Building Bazley's bound for ¹A₁, ³B₂ and ³A₁ in two electrons on charges 1/2, 1 and 1/2 (isosceles triangle with apex angle 120°, R = 4 bohr)

Two electrons move in the continuum around fixed point charges: X(1) and X(3) are each a distance R from X(2), at an angle of 120°, where R = 4. In atomic units Ĥ = h₁ + h₂ + 1/r₁₂, with h = −∇²/2 − (1/2)/r_X(1) − 1/r_X(2) − (1/2)/r_X(3). Energies omit the Coulomb energy among the centres, 2·(1/2)/4 + (1/4)/6.928 ≈ 0.286. The point group is C2v, with X(1) at (0, 3.46, −1.00), X(2) at (0, 0, 1.00) and X(3) at (0, −3.46, −1.00). In each of the sectors ¹A₁ (totally symmetric), ³B₂ (transforming like y) and ³A₁, the levels are E₀ ≤ E₁ ≤ …, with each multiplet counted once. Which configurations carry the lower bound on E₀?

Bounds are rounded outwards (lower ones down, upper ones up). Gaps and percentages come from the printed numbers.

The states of h below −0.093 are counted by the eigenvalues above 1 of its Birman–Schwinger kernel. Expanding that in 1518 Sturmians, with a bound on the rest, shows that eigenvalue number 31 is at most 0.973, so there are only 30: 13×a₁ + 7×b₂ + 7×b₁ + 3×a₂. Gaussian orbitals |i⟩ approximate those, and 2×b₂ + 5×a₁ + a₂ + 2×b₁ more, marked °, allow for correlation. Bounds on their residuals prove h ≥ Σ eᵢ|i⟩⟨i| − 0.093(1 − P), where P projects on all 40. These are the main ones used below, with their radius about the centre of charge, their mean inverse distance from each kind of centre (which shows where they sit) and their e:

orbital | √⟨r²⟩ | ⟨1/r_X(1)⟩ | ⟨1/r_X(2)⟩ | e
1a₁ | 1.96 | 0.26 | 0.99 | −0.7534
1b₂ | 3.96 | 0.38 | 0.29 | −0.4281
2a₁ | 4.00 | 0.35 | 0.35 | −0.4073
1b₁ | 4.20 | 0.21 | 0.31 | −0.3228
3a₁ | 4.9 | 0.21 | 0.30 | −0.2995
4a₁ | 5.7 | 0.22 | 0.21 | −0.2362
2b₂ | 5.6 | 0.22 | 0.24 | −0.2299
5a₁ | 6.9 | 0.17 | 0.20 | −0.1960
3b₂ | 8.1 | 0.17 | 0.17 | −0.1923
6a₁ | 7.8 | 0.15 | 0.18 | −0.1850
8b₂° | 6.4 | 0.34 | 0.40 | −0.0613
9b₁° | 7.0 | 0.19 | 0.47 | −0.0145
18a₁° | 6.9 | 0.22 | 0.82 | 0.0076

Without repulsion a configuration has its bare energy, the sum of its e. A state with an electron outside P is only known to lie above −0.7534 − 0.093 = −0.8464, a ceiling on every bound from these orbitals. Bazley's projection restores part of the repulsion: by Cauchy–Schwarz, 1/r₁₂ is at least the operator that is (Q r₁₂ Q)⁻¹ on a set Q of configurations and 0 elsewhere, so that replacement lowers every level. A bound is set either by an eigenvalue of the matrix inside Q or by something left outside. Q starts from the lowest configuration. Each later step adds the lowest one outside if that holds the bound down, and otherwise the one that gains most at that step. The first few give a certificate: with their bare energies D on a diagonal and a rounded matrix M ≥ Q r₁₂ Q, completing squares in D + M⁻¹ − x leaves as many negative ones as there are eigenvalues below x. That is done with the exact M⁻¹ and shown rounded, without terms under 0.0005, and rounding M and x can leave it a little below the table's row for the same configurations. The conclusions use each table's last row, and not these short certificates.

¹A₁ has 18·19/2 (a₁⊗a₁) + 9·10/2 (b₂⊗b₂) + 9·10/2 (b₁⊗b₁) + 4·5/2 (a₂⊗a₂) = 271 configurations. From above, 256 correlated Gaussians give −1.0398, which leaves 0.4670 to recover from bare (1a₁)².

added to Q | its bare energy | bound set by | E₀ ≥ | recovered
(1a₁)² | −0.7534 − 0.7534 = −1.5068 | 1a₁ 2a₁ | −1.1607 | 74.1%
1a₁ 2a₁ | −0.7534 − 0.4073 = −1.1607 | Q's matrix | −1.0679 | 94.0%
1a₁ 18a₁° | −0.7534 + 0.0076 = −0.7458 | Q's matrix | −1.0663 | 94.3%
(1b₂)² | −0.4281 − 0.4281 = −0.8562 | Q's matrix | −1.0651 | 94.6%
(1b₁)² | −0.3228 − 0.3228 = −0.6456 | Q's matrix | −1.0642 | 94.8%
(2a₁)² | −0.4073 − 0.4073 = −0.8146 | Q's matrix | −1.0635 | 94.9%
1b₁ 9b₁° | −0.3228 − 0.0145 = −0.3373 | Q's matrix | −1.0629 | 95.1%
all 271 |  | Q's matrix | −1.0512 | 97.6%

For the first three, with x = −1.069:

rows of M | rows of M⁻¹, to four decimals | diagonal of D + M⁻¹ − x
2.23  −0.62  −0.31 | 0.4732  0.0723  0.0337 | 0.0354
−0.62  4.19  −0.28 | 0.0723  0.2506  0.0187 | 0.1589
−0.31  −0.28  4.95 | 0.0337  0.0187  0.2052 | 0.5284

The quadratic form is about 0.528(v₃ + 0.064v₁ + 0.035v₂)² + 0.158(v₂ + 0.449v₁)² + 0.0013v₁². Outside Q nothing is below 1a₁ 3a₁ at −1.0529, so E₀ ≥ −1.069, against the table's −1.0663.

³B₂ has 18·9 (a₁⊗b₂) + 9·4 (b₁⊗a₂) = 198 configurations. From above, 256 correlated Gaussians give −0.9450, which leaves 0.2365 to recover from bare 1a₁ 1b₂.

added to Q | its bare energy | bound set by | E₀ ≥ | recovered
1a₁ 1b₂ | −0.7534 − 0.4281 = −1.1815 | 1a₁ 2b₂ | −0.9833 | 83.8%
1a₁ 2b₂ | −0.7534 − 0.2299 = −0.9833 | Q's matrix | −0.9554 | 95.6%
1b₂ 3a₁ | −0.4281 − 0.2995 = −0.7276 | Q's matrix | −0.9540 | 96.2%
1b₂ 2a₁ | −0.4281 − 0.4073 = −0.8354 | Q's matrix | −0.9531 | 96.6%
2a₁ 2b₂ | −0.4073 − 0.2299 = −0.6372 | Q's matrix | −0.9525 | 96.8%
2a₁ 8b₂° | −0.4073 − 0.0613 = −0.4686 | Q's matrix | −0.9520 | 97.0%
2a₁ 3b₂ | −0.4073 − 0.1923 = −0.5996 | Q's matrix | −0.9517 | 97.2%
all 198 |  | Q's matrix | −0.9479 | 98.8%

For the first three, with x = −0.956:

rows of M | rows of M⁻¹, to four decimals | diagonal of D + M⁻¹ − x
4.43  −0.44  −0.56 | 0.2302  0.0187  0.0205 | 0.0047
−0.44  5.51  −0.08 | 0.0187  0.1830  0.0040 | 0.1557
−0.56  −0.08  6.35 | 0.0205  0.0040  0.1593 | 0.3877

The quadratic form is about 0.388(v₃ + 0.053v₁ + 0.010v₂)² + 0.156(v₂ + 0.119v₁)² + 0.0014v₁². Outside Q nothing is below 1a₁ 3b₂ at −0.9457, so E₀ ≥ −0.956, against the table's −0.9540.

³A₁ has 18·17/2 (a₁⊗a₁) + 9·8/2 (b₂⊗b₂) + 9·8/2 (b₁⊗b₁) + 4·3/2 (a₂⊗a₂) = 231 configurations. From above, 256 correlated Gaussians give −0.9301, which leaves 0.2306 to recover from bare 1a₁ 2a₁.

added to Q | its bare energy | bound set by | E₀ ≥ | recovered
1a₁ 2a₁ | −0.7534 − 0.4073 = −1.1607 | 1a₁ 3a₁ | −1.0529 | 46.7%
1a₁ 3a₁ | −0.7534 − 0.2995 = −1.0529 | 1a₁ 4a₁ | −0.9896 | 74.2%
1a₁ 4a₁ | −0.7534 − 0.2362 = −0.9896 | 1a₁ 5a₁ | −0.9494 | 91.6%
1a₁ 5a₁ | −0.7534 − 0.1960 = −0.9494 | Q's matrix | −0.9392 | 96.1%
2a₁ 3a₁ | −0.4073 − 0.2995 = −0.7068 | Q's matrix | −0.9386 | 96.3%
1b₂ 8b₂° | −0.4281 − 0.0613 = −0.4894 | 1a₁ 6a₁ | −0.9384 | 96.4%
1a₁ 6a₁ | −0.7534 − 0.1850 = −0.9384 | Q's matrix | −0.9381 | 96.5%
all 231 |  | Q's matrix | −0.9327 | 98.9%

For the first five, with x = −0.94:

rows of M | rows of M⁻¹, to four decimals | diagonal of D + M⁻¹ − x
4.51  −0.25  −0.11  −0.72  −0.39 | 0.2277  0.0145  0.0030  0.0238  0.0151 | 0.0070
−0.25  4.74  0.00  −0.25  −0.39 | 0.0145  0.2134  −0.0001  0.0091  0.0142 | 0.1005
−0.11  0.00  5.79  0.39  −0.11 | 0.0030  −0.0001  0.1735  −0.0094  0.0032 | 0.1239
−0.72  −0.25  0.39  6.99  0.00 | 0.0238  0.0091  −0.0094  0.1464  0.0019 | 0.1370
−0.39  −0.39  −0.11  0.00  6.26 | 0.0151  0.0142  0.0032  0.0019  0.1616 | 0.3948

The quadratic form is about 0.395(v₅ + 0.038v₁ + 0.036v₂ + 0.008v₃ + 0.005v₄)² + 0.137(v₄ + 0.173v₁ + 0.066v₂ − 0.069v₃)² + 0.123(v₃ + 0.037v₁ + 0.004v₂)² + 0.0994(v₂ + 0.125v₁)² + 0.0006v₁². Outside Q nothing is below 1a₁ 6a₁ at −0.9384, so E₀ ≥ −0.94, against the table's −0.9386.

Taking out of the full Q every configuration with an orbital of one symmetry lowers the bounds by:

orbitals | ¹A₁ | ³B₂ | ³A₁
a₁ | 0.4556 (to bare (1a₁)²) | 0.2336 (to bare 1a₁ 1b₂) | 0.2280 (to bare 1a₁ 2a₁)
b₂ | 0.0041 | 0.2336 (to bare 1a₁ 1b₂) | 0.0020
b₁ | 0.0036 | 0.0006 | 0.0006
a₂ | 0.0001 | 0.0006 | under 0.0001

The full bounds took 24 s. In the vector that attains each (uncertified), the slack comes from the projected repulsion and from replacing h by e. Those two parts reach from the unrounded bound up to that vector's own true energy, and so need not add up to the gap to the Gaussians' upper bound. That gap is also given relative to the ionization energy (the ion's ground energy, from a separate trial function, less this level's upper bound: −0.753 + 1.039 = 0.286 for ¹A₁, −0.753 + 0.945 = 0.192 for ³B₂, −0.753 + 0.930 = 0.177 for ³A₁).

sector | leading weights | true − projected repulsion | ⟨h₁ + h₂⟩ − bare | gap
¹A₁ | (1a₁)² 0.736, 1a₁ 2a₁ 0.198, 1a₁ 3a₁ 0.038 | 0.3643 − 0.3503 = 0.0140 | 0.0023 | 0.0114 (4.0%)
³B₂ | 1a₁ 1b₂ 0.927, 1a₁ 3b₂ 0.040, 1a₁ 2b₂ 0.015 | 0.2163 − 0.2139 = 0.0024 | 0.0015 | 0.0029 (1.5%)
³A₁ | 1a₁ 2a₁ 0.904, 1a₁ 5a₁ 0.034, 1a₁ 6a₁ 0.029 | 0.2078 − 0.2062 = 0.0016 | 0.0022 | 0.0026 (1.5%)